Free energy of the hard-core lattice gas on the Lieb lattice

The infinite Lieb lattice has sites A, B and C in each cell (x,y). The bonds are A–B, A–B(−1,0), A–C, A–C(0,−1) and their translates, where a bare letter means cell 0. Each site holds n = 0 or 1 particles. The Boltzmann weight has a factor (1 − nᵢnⱼ) for each bond and 2^nᵢ for each site. Z sums these weights on a box of N sites with free boundaries. Bound p = lim (ln Z)/N, which is −βf per site.

Bounds are rounded outwards (lower ones down, upper ones up). Gaps and percentages come from the printed numbers.

Give the states 0, 1 independent probabilities (1, 0) on A; (1/3, 2/3) on B and C, which breaks no exclusion. By Gibbs–Bogoliubov, p is at least any state's entropy plus its mean log weight, here 0.42434 + (4/9) ln 2, so p ≥ 0.7324.

Order the sites by y, then x, then letter, and write the weight as a product of one factor W per site, which depends on that site and on a few earlier ones, its shield. Summing over the last site turns its W into a number R(shield), and so on backwards, so each site multiplies Z by between min R and max R. Moving a positive factor from some sites in one W to their translates in another leaves p unchanged, and can make R more even. Each site is numbered 0, and its shield 1, 2, … is the first k of its list, but always includes those before the semicolon, with which it interacts.
A: B(−1,0), C(0,−1); C(1,−1), C(−1,0), C(2,−1), C(−2,0), C(3,−1), C(−3,0), C(4,−1), C(−4,0)
B: A; C(1,−1), C(2,−1), C(3,−1), C(−1,0), C(4,−1), C(−2,0), C(5,−1), C(−3,0), C(6,−1)
C: A; C(−1,0), C(−2,0), B, C(1,−1), C(2,−1), C(−3,0), C(3,−1), C(−4,0), C(4,−1)
States that break an exclusion within the shield cannot occur, and are left out.

With nothing moved, only the sites that interact with site 0 matter.
A: W = (1 − n₀n₁)(1 − n₀n₂) · 2^n₀, so R(00) = 1 + 2 = 3, R(01) = R(10) = R(11) = 1.
B: W = (1 − n₀n₁) · 2^n₀, so R(0) = 1 + 2 = 3, R(1) = 1.
C: W = (1 − n₀n₁) · 2^n₀, so R(0) = 1 + 2 = 3, R(1) = 1.
Hence 1 × 1 × 1 ≤ e^(3p) ≤ 3 × 3 × 3, and 0.000 ≤ p ≤ 1.099.

At k = 1, move factors from 1 of A to 0 of B; 2 of A to 0 of C; 1 of B to 0 of A and 1 of C to 0 of A.
A: W = (1 − n₀n₁)(1 − n₀n₂) · 2^n₀ · (28/25)^(n₁ + n₂) · (9/25)^(2n₀), so R(00) = 1 + 162/625 = 787/625, R(01) = R(10) = 28/25, R(11) = 784/625.
B: W = (1 − n₀n₁) · 2^n₀ · (25/28)^n₀ · (25/9)^n₁, so R(0) = 1 + 25/14 = 39/14, R(1) = 25/9.
C: W = (1 − n₀n₁) · 2^n₀ · (25/28)^n₀ · (25/9)^n₁, so R(0) = 1 + 25/14 = 39/14, R(1) = 25/9.
Hence 28/25 × 25/9 × 25/9 ≤ e^(3p) ≤ 787/625 × 39/14 × 39/14, and 0.718 ≤ p ≤ 0.760.

At k = 2, move factors from 1 of A to 0 of B; 2 of A to 0 of C; 1 of B to 0 of A; 2 of B to 0 of C; 1 of C to 0 of A and 1,2 of A to 0,2 of B.
A: W = (1 − n₀n₁)(1 − n₀n₂) · 2^n₀ · (19/15)^(n₁ − n₁n₂ + n₂) · (9/25)^n₀ · (10/27)^n₀, and R = 1 + 4/15 = 19/15 always.
B: W = (1 − n₀n₁) · 2^n₀ · (15/19)^(n₀ − n₀n₂) · (25/9)^n₁ · (38/41)^n₂, so R(00) = 1 + 30/19 = 49/19, R(01) = 38/41 + 76/41 = 114/41, R(10) = 25/9, R(11) = 950/369.
C: W = (1 − n₀n₁) · 2^n₀ · (15/19)^n₀ · (41/38)^n₀ · (27/10)^n₁, so R(00) = R(01) = 1 + 615/361 = 976/361, R(10) = R(11) = 27/10.
Hence 19/15 × 950/369 × 27/10 ≤ e^(3p) ≤ 19/15 × 114/41 × 976/361, and 0.725 ≤ p ≤ 0.752.

At k = 3, move factors from 1 of A to 0 of B; 2 of A to 0 of C; 1 of B to 0 of A; 2 of B to 0 of C; 1 of C to 0 of A; 1,2 of A to 0,2 of B and 1,2 of B to 0,3 of A.
A: W = (1 − n₀n₁)(1 − n₀n₂) · 2^n₀ · (31/25)^(n₁ + n₂) · (13/34)^n₀ · (11/31)^n₀ · (19/23)^(n₁n₂) · (31/35)^(n₀n₃), so R(000) = 1 + 0.2713 = 1.2713, R(001) = 1 + 0.2403 = 1.2403, R(110) = R(111) = 1.2702, and otherwise R = 1.2400.
B: W = (1 − n₀n₁) · 2^n₀ · (25/31)^n₀ · (34/13)^n₁ · (31/35)^(−n₁n₂ + n₂) · (23/19)^(n₀n₂), so R(000) = R(001) = 1 + 50/31 = 81/31, R(010) = R(011) = 31/35 + 230/133 = 1739/665, and otherwise R = 34/13.
C: W = (1 − n₀n₁) · 2^n₀ · (25/31)^n₀ · (35/31)^n₀ · (31/11)^n₁, so R(100) = R(101) = R(110) = R(111) = 31/11, and otherwise R = 2711/961.
Hence, rounding outwards, 1.2400 × 81/31 × 31/11 ≤ e^(3p) ≤ 1.2714 × 34/13 × 2711/961, and 0.7372 ≤ p ≤ 0.7463.

Next, arbitrary moved factors are optimized for each side separately, the lower one by a local search. The upper bound is then the Markov entropy decomposition, which replaces the entropy per site by that of a site given its shield. Gaps are relative to Δ ≈ 0.741, the midpoint of the best bounds.
k | shield states | p ≥ | p ≤ | gap/Δ | time
1 | 8 | 0.732 | 0.759 | 3.6% | 0.1 s
2 | 12 | 0.7409 | 0.7425 | 0.22% | 0.2 s
3 | 24 | 0.74139 | 0.74155 | 0.022% | 0.2 s
4 | 44 | 0.74139 | 0.74155 | 0.022% | 0.2 s
6 | 176 | 0.7414456 | 0.7414499 | 0.00058% | 0.3 s
8 | 704 | 0.74144700 | 0.74144723 | 3.1×10⁻⁵% | 0.9 s
10 | 2,816 | 0.741447078 | 0.741447090 | 1.6×10⁻⁶% | 18 s

The table's lower bounds first beat the product state's at k = 2. The Bethe approximation, 0.7414446, lies 0.00033% of Δ below the best lower bound. At k = 6, the upper bound is 1.099 with nothing moved, 0.7590 with one-site factors, 0.742308 with pairs, 0.7414926 with triples and 0.7414499 with four-site factors, as with all factors.

The local distribution that attains the k = 10 upper bound has, uncertified, ⟨nᵢ⟩ = 0.429, against 0.444 in the product state. With the weight 2^(nᵢ) changed to w^(nᵢ), the bounds on p are these.
w | product state ≥ | k = 6 ≥ | k = 6 ≤
5/4 | 0.540 | 0.558669 | 0.558680
3/2 | 0.610 | 0.6250604 | 0.6250686
5/3 | 0.653 | 0.6660421 | 0.6660489
2 | 0.732 | 0.7414456 | 0.7414499
5/2 | 0.835 | 0.8411944 | 0.8411965
3 | 0.924 | 0.92838013 | 0.92838107
5 | 1.194 | 1.19584216 | 1.19584224